Three different atoms in a one-dimensional trap

Atoms A, B and C of masses 1, 6 and 6 move on a continuous line, each in a harmonic trap with ħ = ω = 1. Pairs repel by gδ(x − x′), with g(AB) = 3, g(AC) = 10 and g(BC) = 5. E is the third level of even parity of the internal motion, without the centre of mass's ½.

Bounds are rounded outwards (lower ones down, upper ones up). Gaps come from the printed numbers.

In mass-scaled coordinates this is a plane oscillator, where a pair of reduced mass μ makes a δ line of strength γ = g√μ: 3√(6/7) = 2.7775 for AB, 10√(6/7) = 9.2582 for AC and 5√3 = 8.6603 for BC. Each ordering fills a wedge of angle φ, with cos²φ = (6/7) × (6/7)/1² = 36/49 (31.00°) for BAC, cos²φ = (6/7) × 3/6² = 1/14 (74.50°) for ABC and cos²φ = (6/7) × 3/6² = 1/14 (74.50°) for ACB. Free levels are 1, 3, 3, 3, 5, 5, 5, 5, …, and hard cores on all three pairs give 3 + 180°/74.50° in ABC, so 3 ≤ E ≤ 5.417.

In the free states with (2, 0), (1, 1) and (0, 2) quanta along and across AB, √π V = 2.7775 × [[1, 0, 0], [0, 0, 0], [0, 0, 1/2]] + 9.2582 × [[0.5750, 0.3759, 0.2924], [0.3759, 0.5848, −0.0637], [0.2924, −0.0637, 0.3403]] + 8.6603 × [[171/392, 0.1431, 39/392], [0.1431, 39/196, −0.3252], [39/392, −0.3252, 339/392]] ≈ [[11.879, 4.719, 3.569], [4.719, 7.137, −3.406], [3.569, −3.406, 12.029]], with eigenvalues 1.941, 13.394 and 15.710, so first order estimates 3 + 13.394/√π = 10.557, beyond even the hard-core value.

Weinstein weakens each line by letting it act on only n Hermite modes. With G their free resolvent, each negative eigenvalue of 1/γ + G(ε) is a level lifted above ε. Take ε = 3.56 and the mode exp(−x²/2), which leaves 3.06 for the motion across. On one line G = Γ(−1.28)/2Γ(−0.78) = −0.3323. Between lines √π G = Σⱼ C(2j, j) 4⁻ʲ cos²ʲφ/(2j + 1 − ε):
AB and AC: −1/2.56 − (18/49)/0.56 + (486/2401)/1.44 + 0.124/3.44 + 0.0797/5.44 + …, so the whole series gives G = −0.4734
AB and BC: −1/2.56 − (1/28)/0.56 + (3/1568)/1.44 + 0.000114/3.44 + 7.12×10⁻⁶/5.44 + …, so G = −0.2556
AC and BC: −1/2.56 − (1/28)/0.56 + (3/1568)/1.44 + 0.000114/3.44 + 7.12×10⁻⁶/5.44 + …, so G = −0.2556.
On AB, AC and BC, 1/γ + G = [[0.3600 − 0.3323, −0.4734, −0.2556], [−0.4734, 0.1080 − 0.3323, −0.2556], [−0.2556, −0.2556, 0.1155 − 0.3323]], with eigenvalues −0.807, −0.0029 and 0.396. Of four free levels under 3.56, two can stay, so E ≥ 3.56. At 3.61, [[0.080, −0.436, −0.248], [−0.436, −0.172, −0.248], [−0.248, −0.248, −0.165]] lifts one of four, too few.

Rayleigh–Ritz with polynomials in each wedge's polar coordinates gives upper bounds. Gaps are relative to the shift from 3, about 2.00.
n | trial functions | lower | upper | gap | time
1 | hard cores | 3.56 | 5.42 | 93% | 0.11 s
2 | hard cores | 4.34 | 5.42 | 54% | 0.13 s
4 | 61 | 4.974 | 4.998 | 1.2% | 0.17 s
8 | 127 | 4.9940 | 4.9975 | 0.18% | 0.19 s
16 | 271 | 4.99670 | 4.99748 | 0.039% | 0.48 s
32 | 433 | 4.99726 | 4.99748 | 0.011% | 1.9 s
So 4.99726 ≤ E ≤ 4.99748. Eight modes give 4.279 without AB (whose trial ⟨V⟩ is 0.181), 4.151 without AC (whose trial ⟨V⟩ is 0.063) and 4.028 without BC (whose trial ⟨V⟩ is 0.141).

The same methods enclose the other low levels of this symmetry.
level | free | bounds (lower at n = 8) | all cores hard
lowest | 1 | [3.07651, 3.07744] | 1 + 180°/74.50° ≈ 3.416 in ABC
second | 3 | [3.314444, 3.314491] | 1 + 180°/74.50° ≈ 3.416 in ACB
fourth | 3 | [5.19533, 5.19554] | 3 + 180°/74.50° ≈ 5.416 in ACB
fifth | 5 | [5.30249, 5.30263] | 1 + 360°/74.50° ≈ 5.832 in ABC
sixth | 5 | [5.681740, 5.681743] | 1 + 360°/74.50° ≈ 5.832 in ACB

Scaling all couplings:
g(AB), g(AC), g(BC) | lower at n = 16 | upper
0.3, 1, 0.5 | 3.606363 | 3.606385
1.5, 5, 2.5 | 4.63678 | 4.63739
6, 20, 10 | 5.19736 | 5.19783
30, 100, 50 | 5.37086 | 5.37106